Sharing out the kinetic energy in H₇⁶⁺ as a piece of the simple cubic lattice

Nuclei 1–7, each of charge 1, are fixed at (0,0,0), (0,0,1), (0,1,1), (1,0,1), (1,1,1), (1,2,1) and (2,1,1), in units of 0.6. An electron in ℝ³, at distances r₁, …, r₇ from them, has H = −½Δ − 1/r₁ − … − 1/r₇ in atomic units. How well do fragments of fewer than 7 nuclei bound its ground energy E from below?

Bounds are rounded outwards (lower ones down, upper ones up). Gaps, and the percentages of them closed, come from the printed bounds.

The point group Cs makes the sites within {3,4} and {6,7} equivalent. The distances are
site | to 1 | to 2 | to 3 | to 4 | to 5 | to 6 | to 7
1 | 0 | 0.6 | 0.849 | 0.849 | 1.04 | 1.47 | 1.47
2 | 0.6 | 0 | 0.6 | 0.6 | 0.849 | 1.34 | 1.34
3 | 0.849 | 0.6 | 0 | 0.849 | 0.6 | 0.849 | 1.2
5 | 1.04 | 0.849 | 0.6 | 0.6 | 0 | 0.6 | 0.6
6 | 1.47 | 1.34 | 0.849 | 1.2 | 0.6 | 0 | 0.849

If H is an average of Hamiltonians with charges on fewer sites, E is at least the average of their ground energies, since H's ground state is a trial state for each of these fragments. If each fragment's weight is shared among its images under Cs, it's enough to match the total charges 1 on {1}, 1 on {2}, 2 on {3,4}, 1 on {5} and 2 on {6,7}. Single atoms do best with charge 7 each and the weights 1/7, 1/7, 2/7, 1/7 and 2/7, which gives E ≥ −24.5. For more sites, a search with linear programs picks weights, and charges in steps of 0.5. Beyond pairs it skips some sets of sites, favouring the most spread out. Pairs are certified in spheroidal coordinates, larger fragments by Birman–Schwinger.

With nearest-neighbour pairs:
−½Δ − 5/r₁ − 2/r₂ (sites 0.6 apart) ≥ −15.94, weight 1/5
−½Δ − 2/r₂ − 5/r₃ (sites 0.6 apart) ≥ −15.94, weight 3/10
−½Δ − 5/r₃ − 2/r₅ (sites 0.6 apart) ≥ −15.94, weight 1/10
−½Δ − 2/r₅ − 5/r₆ (sites 0.6 apart) ≥ −15.94, weight 2/5
The charges add up: (1/5)(5) = 1 on {1}; (1/5)(2) + (3/10)(2) = 1 on {2}; (3/10)(5) + (1/10)(5) = 2 on {3,4}; (1/10)(2) + (2/5)(2) = 1 on {5}; (2/5)(5) = 2 on {6,7}. So E ≥ −(1/5)(15.94) − (3/10)(15.94) − (1/10)(15.94) − (2/5)(15.94) ≥ −15.94.

With all pairs:
−½Δ − 3.5/r₁ − 3.5/r₅ (sites 1.04 apart) ≥ −10.19, weight 2/7
−½Δ − 3.5/r₂ − 3.5/r₆ (sites 1.34 apart) ≥ −9.11, weight 2/7
−½Δ − 3.5/r₃ − 3.5/r₄ (sites 0.849 apart) ≥ −11.22, weight 1/7
−½Δ − 3.5/r₃ − 3.5/r₇ (sites 1.2 apart) ≥ −9.55, weight 2/7
The charges add up: (2/7)(3.5) = 1 on {1}; (2/7)(3.5) = 1 on {2}; (1/7)(7) + (2/7)(3.5) = 2 on {3,4}; (2/7)(3.5) = 1 on {5}; (2/7)(3.5) + (2/7)(3.5) = 2 on {6,7}. So E ≥ −(2/7)(10.19) − (2/7)(9.11) − (1/7)(11.22) − (2/7)(9.55) ≥ −9.85.

With triples:
−½Δ − 1.5/r₁ − 1.5/r₂ − 2.5/r₅ (sites 0.6, 1.04, 0.849 apart) ≥ −6.86, weight 2/13
−½Δ − 2.5/r₁ − 2.5/r₃ − 3/r₇ (sites 0.849, 1.47, 1.2 apart) ≥ −9.33, weight 4/13
−½Δ − 2.5/r₂ − 2/r₅ − 1.5/r₆ (sites 0.849, 1.34, 0.6 apart) ≥ −7.47, weight 3/13
−½Δ − 2.5/r₂ − 2/r₅ − 2/r₆ ≥ −8.21, weight 1/13
−½Δ − 2/r₃ − 2.5/r₄ − 2.5/r₆ (sites 0.849, 0.849, 1.2 apart) ≥ −8.69, weight 1/26
−½Δ − 2.5/r₃ − 3/r₄ − 2.5/r₆ ≥ −10.59, weight 5/26
The charges add up: (2/13)(1.5) + (4/13)(2.5) = 1 on {1}; (2/13)(1.5) + (3/13)(2.5) + (1/13)(2.5) = 1 on {2}; (4/13)(2.5) + (1/26)(4.5) + (5/26)(5.5) = 2 on {3,4}; (2/13)(2.5) + (3/13)(2) + (1/13)(2) = 1 on {5}; (4/13)(3) + (3/13)(1.5) + (1/13)(2) + (1/26)(2.5) + (5/26)(2.5) = 2 on {6,7}. So E ≥ −(2/13)(6.86) − (4/13)(9.33) − (3/13)(7.47) − (1/13)(8.21) − (1/26)(8.69) − (5/26)(10.59) ≥ −8.66.

With quadruples:
−½Δ − 1/r₁ − 2/r₂ − 2/r₅ − 1.5/r₆ (sites 0.6, 1.04, 1.47, 0.849, 1.34, 0.6 apart) ≥ −7.82, weight 1/2
−½Δ − 1.5/r₁ − 1.5/r₃ − 2/r₄ − 2/r₆ (sites 0.849, 0.849, 1.47, 0.849, 0.849, 1.2 apart) ≥ −7.94, weight 1/6
−½Δ − 1.5/r₁ − 2/r₃ − 2.5/r₄ − 2.5/r₆ ≥ −10.40, weight 1/6
−½Δ − 2/r₃ − 2/r₄ − 1.5/r₆ − 1.5/r₇ (sites 0.849, 0.849, 1.2, 1.2, 0.849, 0.849 apart) ≥ −8.19, weight 1/6
The charges add up: (1/2)(1) + (1/6)(1.5) + (1/6)(1.5) = 1 on {1}; (1/2)(2) = 1 on {2}; (1/6)(3.5) + (1/6)(4.5) + (1/6)(4) = 2 on {3,4}; (1/2)(2) = 1 on {5}; (1/2)(1.5) + (1/6)(2) + (1/6)(2.5) + (1/6)(3) = 2 on {6,7}. So E ≥ −(1/2)(7.82) − (1/6)(7.94) − (1/6)(10.40) − (1/6)(8.19) ≥ −8.34.

All 7 nuclei together, with 9 Sturmian shells each, give −7.9977 ≤ E ≤ −7.9914 in 1.5 s. Gaps are measured from −7.9914.
fragments | site sets tried | lower | gap/(−E) | previous gap closed | added time
atoms | 5 | −24.5 | 207% | – | –
nearest-neighbour pairs | 4 | −15.94 | 99% | 52% | 0.5 s
all pairs | 13 | −9.85 | 23% | 77% | 0.5 s
triples | 13 | −8.66 | 8.4% | 64% | 17 s
quadruples | 10 | −8.34 | 4.4% | 48% | 34 s

By weight, the chosen pairs are 1.14 apart, against 0.914 over all 21 pairs. Searching again without one pair and its equivalents takes −9.85 to −10.33 for {3,7}, −10.06 for {3,4}, −10.05 for {1,5} and −10.05 for {2,6}. The pair bound lets each fragment choose its own state, with these uncertified moments:
state | ⟨−½Δ⟩ | ⟨1/r⟩ at 1 | ⟨1/r⟩ at 2 | ⟨1/r⟩ at 3,4 | ⟨1/r⟩ at 5 | ⟨1/r⟩ at 6,7
{1,5}, charges 3.5, 3.5 | 5.45 | 2.23 | – | – | 2.23 | –
{2,6}, charges 3.5, 3.5 | 5.37 | – | 2.07 | – | – | 2.07
{3,4}, charges 3.5, 3.5 | 5.84 | – | – | 2.44 | – | –
{3,7}, charges 3.5, 3.5 | 5.35 | – | – | 2.13 | – | 2.13
all 7 | 2.6 | 1.25 | 1.58 | 1.70 | 1.95 | 1.21
On average they pay 5.45 of kinetic energy for 15.3 of attraction, where the real state pays 2.6 for 10.6.